The curvature of the energy in N for the Bose–Hubbard model on a trigonal bipyramid

The bonds ⟨ij⟩ are 1–2, 1–3, 1–4, 1–5, 2–3, 2–4, 2–5, 3–4, 3–5. N bosons have H = −Σ t(bᵢ†bⱼ + bⱼ†bᵢ) + Σ U nᵢ(nᵢ − 1)/2. With E(N) the lowest eigenvalue, is G = E(N + 1) + E(N − 1) − 2E(N) positive?
  (a) N = 2; t = 1; U = 20 on sites 4, 5 and 12 elsewhere
  (b) N = 2; t = 1; U = 2 on sites 4, 5 and −2 elsewhere

Bounds are rounded outwards (lower ones down, upper ones up). Percentages come from the rounded numbers as printed.

(a) Take N = 1. Use the symmetric wavefunction ψ of the N positions, labelled by the sites' occupations. A hop from a site with n bosons then carries a factor n. No off-diagonal element is positive, so by Perron–Frobenius some ground state is nonnegative and has every symmetry. Up to the site permutations (1 2 3), (1 2) and (4 5), the amplitudes (with their weights) are ψ₁ on 10000 (3), ψ₂ on 00010 (2). The weight w counts the configurations that share an amplitude, times N!/Π nᵢ!. H is symmetric for the squared norm Σ wψ², and ⟨H⟩ = Σ wψ(Hψ)/Σ wψ². On the amplitudes, H acts as
  (Hψ)₁ = −2ψ₁ − 2ψ₂
  (Hψ)₂ = −3ψ₁
For any positive ψ, the lowest level is a weighted average of the entry-by-entry ratios Hψ/ψ, as the overlap of ψ with that nonnegative ground state shows. So the least ratio is a lower bound (Barta), while ⟨H⟩ is an upper bound. ψ = (17, 14) gives Hψ = (−62, −51), with ratios of about −3.65, −3.64. The least gives E(1) ≥ −62/17 ≥ −3.6471, and ⟨H⟩ = (−3162 − 1428)/(867 + 392) = −4590/1259 ≤ −3.6457.

Take N = 2. The amplitudes (with their weights) are ψ₁ on 20000 (3), ψ₂ on 11000 (6), ψ₃ on 10010 (12), ψ₄ on 00020 (2), ψ₅ on 00011 (2). Now
  (Hψ)₁ = 12ψ₁ − 4ψ₂ − 4ψ₃
  (Hψ)₂ = −2ψ₁ − 2ψ₂ − 4ψ₃
  (Hψ)₃ = −ψ₁ − 2ψ₂ − 2ψ₃ − ψ₄ − ψ₅
  (Hψ)₄ = −6ψ₃ + 20ψ₄
  (Hψ)₅ = −6ψ₃
ψ = (15, 37, 31, 8, 31) gives Hψ = (−92, −228, −190, −26, −186), with ratios of about −6.13, −6.16, −6.13, −3.25, −6. The least gives E(2) ≥ −228/37 ≥ −6.1622, and ⟨H⟩ = (−4140 − 50616 − 70680 − 416 − 11532)/(675 + 8214 + 11532 + 128 + 1922) ≤ −6.1138.

Take N = 3. The amplitudes (with their weights) are ψ₁ on 30000 (3), ψ₂ on 21000 (18), ψ₃ on 20010 (18), ψ₄ on 11100 (6), ψ₅ on 11010 (36), ψ₆ on 10020 (18), ψ₇ on 10011 (18), ψ₈ on 00030 (2), ψ₉ on 00021 (6). Now
  (Hψ)₁ = 36ψ₁ − 6ψ₂ − 6ψ₃
  (Hψ)₂ = −ψ₁ + 9ψ₂ − 2ψ₃ − 2ψ₄ − 4ψ₅
  (Hψ)₃ = −ψ₁ − 2ψ₂ + 12ψ₃ − 4ψ₅ − 2ψ₆ − 2ψ₇
  (Hψ)₄ = −6ψ₂ − 6ψ₅
  (Hψ)₅ = −2ψ₂ − 2ψ₃ − ψ₄ − 2ψ₅ − 2ψ₆ − 2ψ₇
  (Hψ)₆ = −2ψ₃ − 4ψ₅ + 18ψ₆ − ψ₈ − ψ₉
  (Hψ)₇ = −2ψ₃ − 4ψ₅ − 2ψ₇ − 2ψ₉
  (Hψ)₈ = −9ψ₆ + 60ψ₈
  (Hψ)₉ = −3ψ₆ − 6ψ₇ + 20ψ₉
ψ = (4, 14, 12, 37, 31, 7, 31, 1, 8) gives Hψ = (−12, −100, −88, −270, −227, −31, −226, −3, −47), with ratios of about −3, −7.14, −7.33, −7.30, −7.32, −4.43, −7.29, −3, −5.875. The least gives E(3) ≥ −22/3 ≥ −7.3334, and ⟨H⟩ = (−144 − 25200 − 19008 − 59940 − 253332 − 3906 − 126108 − 6 − 2256)/(48 + 3528 + 2592 + 8214 + 34596 + 882 + 17298 + 2 + 384) ≤ −7.2530.

Hence G ≥ −7.3334 − 3.6471 − 2·(−6.1138) = 1.2471 and G ≤ −7.253 − 3.6457 − 2·(−6.1622) = 1.4257, a range of 13% of the uncertified numerical value 1.328. So G > 0, and at any chemical potential μ strictly between −2.4667 and −1.2196, E − μN is lower at N = 2 than at 1 or 3.

(b) Take N = 1. Up to the site permutations (1 2 3), (1 2) and (4 5), the amplitudes (with their weights) are ψ₁ on 10000 (3), ψ₂ on 00010 (2). Now
  (Hψ)₁ = −2ψ₁ − 2ψ₂
  (Hψ)₂ = −3ψ₁
ψ = (17, 14) gives Hψ = (−62, −51), with ratios of about −3.65, −3.64. The least gives E(1) ≥ −62/17 ≥ −3.6471, and ⟨H⟩ = (−3162 − 1428)/(867 + 392) = −4590/1259 ≤ −3.6457.

Take N = 2. The amplitudes (with their weights) are ψ₁ on 20000 (3), ψ₂ on 11000 (6), ψ₃ on 10010 (12), ψ₄ on 00020 (2), ψ₅ on 00011 (2). Now
  (Hψ)₁ = −2ψ₁ − 4ψ₂ − 4ψ₃
  (Hψ)₂ = −2ψ₁ − 2ψ₂ − 4ψ₃
  (Hψ)₃ = −ψ₁ − 2ψ₂ − 2ψ₃ − ψ₄ − ψ₅
  (Hψ)₄ = −6ψ₃ + 2ψ₄
  (Hψ)₅ = −6ψ₃
ψ = (39, 31, 24, 15, 19) gives Hψ = (−298, −236, −183, −114, −144), with ratios of about −7.64, −7.61, −7.625, −7.6, −7.58. The least gives E(2) ≥ −298/39 ≥ −7.6411, and ⟨H⟩ = (−34866 − 43896 − 52704 − 3420 − 5472)/(4563 + 5766 + 6912 + 450 + 722) ≤ −7.6227.

Take N = 3. The amplitudes (with their weights) are ψ₁ on 30000 (3), ψ₂ on 21000 (18), ψ₃ on 20010 (18), ψ₄ on 11100 (6), ψ₅ on 11010 (36), ψ₆ on 10020 (18), ψ₇ on 10011 (18), ψ₈ on 00030 (2), ψ₉ on 00021 (6). Now
  (Hψ)₁ = −6ψ₁ − 6ψ₂ − 6ψ₃
  (Hψ)₂ = −ψ₁ − 5ψ₂ − 2ψ₃ − 2ψ₄ − 4ψ₅
  (Hψ)₃ = −ψ₁ − 2ψ₂ − 2ψ₃ − 4ψ₅ − 2ψ₆ − 2ψ₇
  (Hψ)₄ = −6ψ₂ − 6ψ₅
  (Hψ)₅ = −2ψ₂ − 2ψ₃ − ψ₄ − 2ψ₅ − 2ψ₆ − 2ψ₇
  (Hψ)₆ = −2ψ₃ − 4ψ₅ − ψ₈ − ψ₉
  (Hψ)₇ = −2ψ₃ − 4ψ₅ − 2ψ₇ − 2ψ₉
  (Hψ)₈ = −9ψ₆ + 6ψ₈
  (Hψ)₉ = −3ψ₆ − 6ψ₇ + 2ψ₉
ψ = (38, 22, 17, 18, 13, 8, 10, 4, 6) gives Hψ = (−462, −270, −204, −210, −158, −96, −118, −48, −72), with ratios of about −12.16, −12.27, −12, −11.67, −12.15, −12, −11.8, −12, −12. The least gives E(3) ≥ −135/11 ≥ −12.2728, and ⟨H⟩ = (−52668 − 106920 − 62424 − 22680 − 73944 − 13824 − 21240 − 384 − 2592)/(4332 + 8712 + 5202 + 1944 + 6084 + 1152 + 1800 + 32 + 216) ≤ −12.1013.

Hence G ≥ −12.2728 − 3.6471 − 2·(−7.6227) = −0.6745 and G ≤ −12.1013 − 3.6457 − 2·(−7.6411) = −0.4648, a range of 42% of the numerical value −0.504. So G < 0, and N = 2 minimizes E − μN at no chemical potential μ.